Width of the second band of the optical superlattice 10 cos 6x − 15 cos 8x − 12 cos 10x

An atom on the infinite line has H = −d²/dx² + V with V = 10 cos 6x − 15 cos 8x − 12 cos 10x, of period π, in recoil units. Bound the width of band 2, counting the lowest as 1.

Bounds are rounded outwards (lower ones down, upper ones up). Percentages, and bounds on the width for this V, come from the printed numbers.

V is even, so by Floquet theory gap n lies between the levels aₙ and bₙ that grow out of cos nx and sin nx. Band 2 runs from max(a₁, b₁) to min(a₂, b₂), and bounding all four as below shows that these are b₁ and b₂. Subdividing the period proves V ≥ v = −26.5, against −37 from the amplitudes alone.

b₁ is the lowest level among sin x, sin 3x, sin 5x, …, where
V sin x = −5 sin 5x + 12.5 sin 7x − 1.5 sin 9x − 6 sin 11x
V sin 3x = −5 sin 3x + 7.5 sin 5x + 6 sin 7x + 5 sin 9x − 7.5 sin 11x − 6 sin 13x
V sin 5x = −5 sin x + 7.5 sin 3x + 6 sin 5x + 5 sin 11x − 7.5 sin 13x − 6 sin 15x
V sin 7x = 12.5 sin x + 6 sin 3x + 5 sin 13x − 7.5 sin 15x − 6 sin 17x
V sin 9x = −1.5 sin x + 5 sin 3x + 5 sin 15x − 7.5 sin 17x − 6 sin 19x
Twice the mean of f(H − E)g, for f and g up to sin 9x, is the matrix

  [1 − E, 0, −5, 12.5, −1.5]
  [0, 4 − E, 7.5, 6, 5]
  [−5, 7.5, 31 − E, 0, 0]
  [12.5, 6, 0, 49 − E, 0]
  [−1.5, 5, 0, 0, 81 − E]

At E = −2.7 its pivots in Gaussian elimination (exact in sign) are 3.70, 6.70, 18.5, −1.49 and 91.6. As one is negative, min–max gives b₁ < −2.7. On the omitted waves H − E ≥ q² + v − E, where q ≥ 11 is the wave number. So the Schur complement is at least the matrix minus Σ uuᵀ/(q² + v − E), with u each wave's column of couplings. For the lower bound take E = −3.3:

omitted | u | denominator
sin 11x | (−6, −7.5, 5, 0, 0) | 121 − 26.5 + 3.3 = 97.8
sin 13x | (0, −6, −7.5, 5, 0) | 169 − 26.5 + 3.3 = 145.8
sin 15x | (0, 0, −6, −7.5, 5) | 225 − 26.5 + 3.3 = 201.8
sin 17x | (0, 0, 0, −6, −7.5) | 289 − 26.5 + 3.3 = 265.8
sin 19x | (0, 0, 0, 0, −6) | 361 − 26.5 + 3.3 = 337.8

The entries that change are
(1, 1): 4.3 − 36/97.8 ≈ 3.9319
(1, 2): 0 − 45/97.8 ≈ −0.4601
(1, 3): −5 + 30/97.8 ≈ −4.6933
(2, 2): 7.3 − 56.25/97.8 − 36/145.8 ≈ 6.4779
(2, 3): 7.5 + 37.5/97.8 − 45/145.8 ≈ 7.5748
(2, 4): 6 + 30/145.8 ≈ 6.2058
(3, 3): 34.3 − 25/97.8 − 56.25/145.8 − 36/201.8 ≈ 33.4802
(3, 4): 0 + 37.5/145.8 − 45/201.8 ≈ 0.0342
(3, 5): 0 + 30/201.8 ≈ 0.1487
(4, 4): 52.3 − 25/145.8 − 56.25/201.8 − 36/265.8 ≈ 51.7144
(4, 5): 0 + 37.5/201.8 − 45/265.8 ≈ 0.0165
(5, 5): 84.3 − 25/201.8 − 56.25/265.8 − 36/337.8 ≈ 83.8579

The pivots become 3.93, 6.42, 20.2, 0.685 and 74.9. As none is negative, b₁ ≥ −3.3.

b₂ is the lowest level among sin 2x, sin 4x, sin 6x, …, where
V sin 2x = −5 sin 4x + 7.5 sin 6x + 11 sin 8x − 7.5 sin 10x − 6 sin 12x
V sin 4x = −5 sin 2x + 7.5 sin 4x + 6 sin 6x + 5 sin 10x − 7.5 sin 12x − 6 sin 14x
V sin 6x = 7.5 sin 2x + 6 sin 4x + 5 sin 12x − 7.5 sin 14x − 6 sin 16x
V sin 8x = 11 sin 2x + 5 sin 14x − 7.5 sin 16x − 6 sin 18x
V sin 10x = −7.5 sin 2x + 5 sin 4x + 5 sin 16x − 7.5 sin 18x − 6 sin 20x
Up to sin 10x the matrix is

  [4 − E, −5, 7.5, 11, −7.5]
  [−5, 23.5 − E, 6, 0, 5]
  [7.5, 6, 36 − E, 0, 0]
  [11, 0, 0, 64 − E, 0]
  [−7.5, 5, 0, 0, 100 − E]

At E = −1.3 its pivots are 5.30, 20.1, 18.2, 9.69 and −18.7. As one is negative, b₂ < −1.3. For the lower bound take E = −2:

omitted | u | denominator
sin 12x | (−6, −7.5, 5, 0, 0) | 144 − 26.5 + 2 = 119.5
sin 14x | (0, −6, −7.5, 5, 0) | 196 − 26.5 + 2 = 171.5
sin 16x | (0, 0, −6, −7.5, 5) | 256 − 26.5 + 2 = 231.5
sin 18x | (0, 0, 0, −6, −7.5) | 324 − 26.5 + 2 = 299.5
sin 20x | (0, 0, 0, 0, −6) | 400 − 26.5 + 2 = 375.5

The entries that change are
(1, 1): 6 − 36/119.5 ≈ 5.699
(1, 2): −5 − 45/119.5 ≈ −5.377
(1, 3): 7.5 + 30/119.5 ≈ 7.751
(2, 2): 25.5 − 56.25/119.5 − 36/171.5 ≈ 24.819
(2, 3): 6 + 37.5/119.5 − 45/171.5 ≈ 6.051
(2, 4): 0 + 30/171.5 ≈ 0.175
(3, 3): 38 − 25/119.5 − 56.25/171.5 − 36/231.5 ≈ 37.307
(3, 4): 0 + 37.5/171.5 − 45/231.5 ≈ 0.024
(3, 5): 0 + 30/231.5 ≈ 0.130
(4, 4): 66 − 25/171.5 − 56.25/231.5 − 36/299.5 ≈ 65.491
(4, 5): 0 + 37.5/231.5 − 45/299.5 ≈ 0.012
(5, 5): 102 − 25/231.5 − 56.25/299.5 − 36/375.5 ≈ 101.608

The pivots become 5.70, 19.7, 17.7, 11.1 and 1.53. As none is negative, b₂ ≥ −2.

So 0.7 ≤ b₂ − b₁ ≤ 2. With other numbers of waves in each sector:

waves | b₁ | b₂ | uncertainty/width | time
1 | [−18, 2] | [−13, 5] | 2992% | 2 ms
2 | [−10, 2] | [−5.9, 2.8] | 1630% | 3 ms
3 | [−6.2, −0.3] | [−3.1, 0.7] | 764% | 3 ms
4 | [−3.26, −2.78] | [−2.2, −1.0] | 132% | 2 ms
5 | [−3.26, −2.79] | [−2.00, −1.35] | 88% | 2 ms
6 | [−3.165, −3.084] | [−1.888, −1.846] | 9.7% | 2 ms
7 | [−3.156, −3.134] | [−1.887, −1.848] | 4.8% | 2 ms
8 | [−3.155, −3.142] | [−1.8834, −1.8792] | 1.4% | 2 ms
9 | [−3.15318, −3.15224] | [−1.8832, −1.8811] | 0.24% | 3 ms
10 | [−3.15315, −3.15257] | [−1.88308, −1.88265] | 0.080% | 3 ms
11 | [−3.153118, −3.153087] | [−1.883051, −1.883030] | 0.0041% | 3 ms
12 | [−3.153117, −3.153103] | [−1.883051, −1.883036] | 0.0023% | 3 ms
13 | [−3.1531165, −3.1531145] | [−1.88304968, −1.88304921] | 0.00019% | 2 ms

The width therefore lies in [1.27006482, 1.27006729], about 42% of the free value 4 − 1.

A band's Wannier function is centred on x = 0 if its two edges have the same parity, and on π/2 otherwise (Kohn, Zak). Certified with up to 24 waves, and rounded outwards:

band | bottom | top | centre
1 | a₀ ≥ −3.858 | a₁ ≤ −3.181 | 0
2 | b₁ ≥ −3.154 | b₂ ≤ −1.883 | 0
3 | a₂ ≥ −0.390 | b₃ ≤ 0.436 | π/2
4 | a₃ ≥ 7.968 | a₄ ≤ 8.444 | 0

Changing one amplitude:

amplitude of cos 10x | width of band 2
12 | [0.438, 0.439]
0 | [0.821, 0.822]
−6 | [1.43, 1.44]
−12 | [1.27, 1.28]
−24 | [0.291, 0.292]
−36 | [0.0936, 0.0937]